Building the Kantorovich potential of six electrons on 6 sites of a simple cubic lattice

A finite lattice model has six electrons, at most two per site. The sites are A (1,0,0), B (2,0,0), C (1,1,0), D (2,1,0), E (0,1,1), F (1,1,1). The softened Coulomb pair energy 120/(r + 1) is rounded to w = 60, 50, 44, 37, 35 at squared distances r² = 1, 2, 3, 5, 6. A pair on one site has w = 120. The mean occupations are ρ = A 0.6, B 0.8, C 0.6, D 1.4, E 1.4, F 1.2. A plan is a mixture of configurations (lists of occupied sites) with these means, and V is the least mean repulsion of any plan. No quantum state with these occupations has less.

The pair energies are
    A   B   C   D   E   F
A 120  60  60  50  44  50
B     120  50  60  35  44
C         120  60  50  60
D             120  37  50
E                 120  60
F                     120

Given any potential u on the sites, call a configuration's repulsion minus its sum of u its net energy. If c is the lowest of the 141 net energies, averaging gives V ≥ c + Σ u_i ρ_i. Start from the Hartree potential Σ_j w_ij ρ_j, rounded: u = A 348, B 348, C 374, D 394, E 376, F 399. The lowest is ABCDEF, with c = 770 − 348 − 348 − 374 − 394 − 376 − 399 = −1469, so V ≥ −1469 + 2268.4 = 799.4.

If every lowest configuration has at most k electrons in a set S, but ρ(S) > k, raising u on S by δ gains δ(ρ(S) − k), until a fuller configuration ties. Each step scans many sets for an S with a large gain. It lists the configurations that are lowest, then one that ties with them soonest and its present net energy. A site written twice counts double, and is raised by 2δ.
1. S = DF has ρ = 2.6 but gets 2 from ABCDEF. ABDDEF has 3 there, at 807 − 348 − 348 − 394 − 394 − 376 − 399 = −1452, so δ = 17. Now u = (348, 348, 374, 411, 376, 416), c = −1503, V ≥ 809.6.
2. S = E has ρ = 1.4 but gets 1 from ABCDEF, ABDDEF, BCDDEF. BDDEEF has 2 there, at 842 − 348 − 411 − 411 − 376 − 376 − 416 = −1496, so δ = 7. Now u = (348, 348, 374, 411, 383, 416), c = −1510, V ≥ 812.4.
3. S = ACDEF has ρ = 5.2 but gets 5 from ABCDEF, ABDDEF, BCDDEF, BDDEEF. ADDEFF has 6 there, at 878 − 348 − 411 − 411 − 383 − 416 − 416 = −1507, so δ = 3. Now u = (351, 348, 377, 414, 386, 419), c = −1525, V ≥ 813.
4. S = CEF has ρ = 3.2 but gets at most 3 from ABCDEF, ABDDEF, ADDEFF, BCDDEF, BDDEEF. BCDEFF has 4 there, at 840 − 348 − 377 − 414 − 386 − 419 − 419 = −1523, so δ = 2. Now u = (351, 348, 379, 414, 388, 421), c = −1531, V ≥ 813.4.
5. S = ACEEF has ρ = 5.2 but gets at most 5 from ABCDEF, ADDEFF, BCDDEF, BCDEFF, BDDEEF. ADDEEF has 6 there, at 846 − 351 − 414 − 414 − 388 − 388 − 421 = −1530, so δ = 1. Now u = (352, 348, 380, 414, 390, 422), c = −1536, V ≥ 813.6.

The lowest configurations can now be mixed into ρ, and such a plan attains the bound:
probability | configuration | repulsion | sum of u
0.4 | ABCDEF | 770 | 2306
0.2 | ADDEEF | 846 | 2382
0.2 | BCDEFF | 840 | 2376
0.2 | BDDEEF | 842 | 2378
Hence V = 0.4·770 + 0.2·846 + 0.2·840 + 0.2·842 = 813.6, which is 320.52 below the mean field, ½Σ_ij w_ij ρ_i ρ_j = 1134.12. Relative to that 320.52, the gap was 4.4% initially, 1.2% after step 1, 0.19% after step 3 and 0.062% after step 4.